A one-dimensional cluster ABC with contact forces

The real line holds one particle A of mass 1, one particle B of mass 2 and a fixed centre C. H = Σpᵢ²/2mᵢ + Σgᵢⱼδ(xᵢ − xⱼ) over three pairs (ħ = 1), where g(AB) = −4, g(AC) = −1 and g(BC) = −1. Is ABC stable, and where is the bottom E of its spectrum?

Decimal bounds, including those on the margin of stability, are rounded outwards (lower ones down, upper ones up). Percentages come from the printed bounds.

A pair of reduced mass μ has the cusp exp(−κ|x|), with κ = −μg: κ(AB) = 4 × 2/3 = 8/3, κ(AC) = 1 × 1 = 1 and κ(BC) = 1 × 2 = 2. So AB is bound at −½ × 8/3 × 4 = −16/3, AC is bound at −½ × 1 × 1 = −1/2 and BC is bound at −½ × 2 × 1 = −1.

Share each particle's kinetic energy equally among its attractive pairs (two for A, two for B), which then have reduced masses μ(AB) = 4/3, μ(AC) = 2 and μ(BC) = 4. That gives E ≥ −Σμg²/2 = −41/3 ≥ −13.6667.

Barta: E is at least the least Hψ/ψ of any positive ψ. The product ψ of the three cusps cancels every δ, and decays in each gap at the rate a = Σκ of the pairs spanning it. With vᵢ = −∂ᵢ ln ψ/mᵢ, the three orderings up to reflection have
ordering | a | v | Hψ/ψ = −Σ½mv² | probability
ABC | 11/3, 3 | −11/3, 1/3, 0 | −121/18 − 1/9 = −41/6 | 7/17
ACB | 11/3, 14/3 | −11/3, 0, 7/3 | −121/18 − 49/9 = −73/6 | 9/34
BAC | 14/3, 3 | −7/3, 5/3, 0 | −49/9 − 25/18 = −41/6 | 11/34
The least value, in ACB, proves E ≥ −73/6 ≥ −12.1667. The probabilities go as 1/Πa, and averaging gives E ≤ −841/102 ≤ −8.2450.

The v need not be a gradient. Squaring ∂ᵢ + mᵢvᵢ proves E ≥ −max Σ½mv² whenever the separation speeds of two neighbours, before and after their exchange, add up to at least −2g: 8 for AB, 2 for AC and 2 for BC. The centre C keeps v = 0. The optimum rounds to this, with v reversed and negated in mirror images.
ordering | v | Σ½mv²
ABC | −4.14, −0.05, 0 | 8.5723
ACB | −3.08, 0, 1.95 | 8.5457
BAC | −2.83, 1.08, 0 | 8.5921
In ACB, for instance, AC has 3.08 − 1.08 = 2 with CAB and CB has 1.95 + 0.05 = 2 with ABC. Hence E ≥ −8.5921.

For an upper bound, let the rate in a gap depend freely on the two groups that it separates: a = 3.7 for A–BC, 4.8 for B–AC and 3.7 for C–AB.
ordering | probability | v | Σ½mv² | contacts Σga
ABC | 0.3934 | −3.7, 0, 0 | 6.845 | −14.8 − 3.7 = −18.5
ACB | 0.3033 | −3.7, 0, 2.4 | 12.61 | −3.7 − 4.8 = −8.5
BAC | 0.3033 | −2.4, 1.1, 0 | 6.365 | −19.2 − 3.7 = −22.9
The unrounded entries give E ≤ −8.3553, and sums of 3, 8 and 24 such functions give −8.3854, −8.4420 and −8.4631 (0.46 s).

Against E ≤ −8.4631, relative gaps are 61% for shared kinetic energy, 44% for Barta and 1.2% for the unrounded v, whose bound is −8.5672 (7 ms). Uncertified, the optimum's multipliers (and the trial state) give probability 0.355 (0.372) to ABC, 0.385 (0.344) to ACB and 0.260 (0.284) to BAC, while ⟨δ⟩ is 2.94 (2.92) for AB, 2.37 (2.28) for AC and 3.01 (2.97) for BC.

Thresholds are −16/3 for C + AB, −1 for A + BC and −1/2 for B + AC. So ABC is stable, by at least 3.1297 and at most 3.2339, against C + AB.